Closed-form bounds for a 14-site piece of the square lattice in the Hubbard model

The sites, with one orbital each, lie on a square grid:

         1   2
 3   4   5   6   7
 8   9      10  11  12
                13  14

The 17 nearest-neighbour bonds are 1–2, 3–4–5–6–7, 8–9, 10–11–12, 13–14, 1–5, 2–6, 3–8, 4–9, 6–10, 7–11, 11–13 and 12–14. The Hamiltonian is H = −t Σ hᵢⱼ + U Σ nᵢ↑nᵢ↓, where hᵢⱼ = Σσ (c†ᵢσ cⱼσ + h.c.) hops along a bond. Here t = 1 and U = 12, so energies are in units of t.

We bracket E₀, the lowest energy of this finite lattice model with 14 electrons, from the bond graph and its spectrum. Working figures are rounded, while bounds come from interval arithmetic.

Bounds are rounded outwards (lower ones down, upper ones up), and working figures to the nearest. Gaps and percentages come from the printed bounds.

The graph is bipartite, with the eight sites 2, 3, 5, 7, 9, 10, 12 and 13 on one sublattice and six on the other, so by Lieb's theorem the ground state has spin 1. Its adjacency matrix A has four zero eigenvalues, and the others are ±x, where y = x² solves y⁵ − 17y⁴ + 100y³ − 238y² + 196y − 32 = 0. So x = 2.6673, 2.2283, 1.8698, 1.1001 and 0.4627. Dropping the repulsion gives E₀ ≥ −2Σx ≥ −16.657.

At half filling the repulsion equals 6Σ(nᵢ − 1)². Shared equally among each site's bonds, it leaves 17 dimers, whose lowest states are singlets at w/2 − √(w²/4 + 4), with w the mean of 12/degree over the two ends.

degrees | bonds | w | energy ≥
2 and 2 | 5 | 6 | −0.6056
2 and 3 | 3 | 5 | −0.7016
2 and 4 | 7 | 9/2 | −0.7604
3 and 3 | 1 | 4 | −0.8285
3 and 4 | 1 | 7/2 | −0.9076

These add up to −12.1917. Give each site all of its repulsion and half of each hop. Its d neighbours act as one orbital with hopping √d/2, so that star's lowest energy is 3 − √(9 + d). With 10 of degree 2, two of degree 3 and two of degree 4, E₀ ≥ −10×0.3167 − 2×0.4642 − 2×0.6056 = −5.3066.

Langer and Mattis's bound splits H − 42 by spin, into two copies of Tσ + 3Σsᵢ(nᵢσ − ½), where Tσ is one spin's hopping and sᵢ = 2nᵢ,−σ − 1 = ±1 is conserved. With s the diagonal matrix of those signs, each is at least −½tr√(A² + 9 − 3(As + sA)). Changing sign on one sublattice reverses only the last term, so by concavity it can be dropped:
E₀ ≥ 42 − tr√(A² + 9) ≈ 42 − 2(4.0143 + 3.7370 + 3.5350 + 3.1953 + 3.0355) − 4×3 = −5.0342, and the certified bound is E₀ ≥ −5.035.

For upper bounds, let the two spins fill the negative levels of −A with opposite staggered potentials ±Δ. At Δ = 5.8, with ω = √(x² + Δ²), each eigenvalue ±x contributes −x²/ω to the hopping energy and Δ/ω to the total staggered moment.

x | eigenvalues | ω | x²/ω | Δ/ω
2.6673 | 2 | 6.3839 | 1.1144 | 0.9085
2.2283 | 2 | 6.2133 | 0.7991 | 0.9335
1.8698 | 2 | 6.0939 | 0.5737 | 0.9518
1.1001 | 2 | 5.9034 | 0.2050 | 0.9825
0.4627 | 2 | 5.8184 | 0.0368 | 0.9968
0.0000 | 4 | 5.8000 | 0.0000 | 1.0000

The hopping energy is −5.4580, and the moment per site is m = 0.96759. Each site's double occupancy is (1 − mᵢ²)/4, and uneven moments only lower the total, so this spin-density wave's repulsion is at most 42(1 − m²) ≈ 2.6783, and E₀ ≤ −2.779. A self-consistent unrestricted determinant reaches −2.783, with |n↑ − n↓| = 0.97 (1, 2, 3, 7, 8, 9, 10, 12, 13, 14), 0.96 (4, 5) and 0.95 (6, 11) on the sites in brackets.

A product of singlets puts the two-electron ground state on 1–5, 3–8, 4–9, 6–10, 11–13 and 12–14 (6 − √40 = −0.3246 each), and leaves one electron on each of sites 2 and 7. The other 11 bonds average to zero, so E₀ ≤ −1.947.

With the unrestricted determinant, −5.035 ≤ E₀ ≤ −2.783, a gap of 81% of that state's binding energy from separate sites. Redoing the closed-form constructions at other U gives:

U | E₀ ≥ | ≤ spin-density wave | ≤ product of singlets | gap to the best of these
0.5 | −15.475 | −15.075 | −10.593 | 2.7%
1 | −14.424 | −13.569 | −9.369 | 6.3%
2 | −12.646 | −10.915 | −7.416 | 16%
4 | −10.000 | −7.284 | −4.970 | 37%
8 | −6.803 | −4.072 | −2.832 | 67%
16 | −3.955 | −2.101 | −1.477 | 88%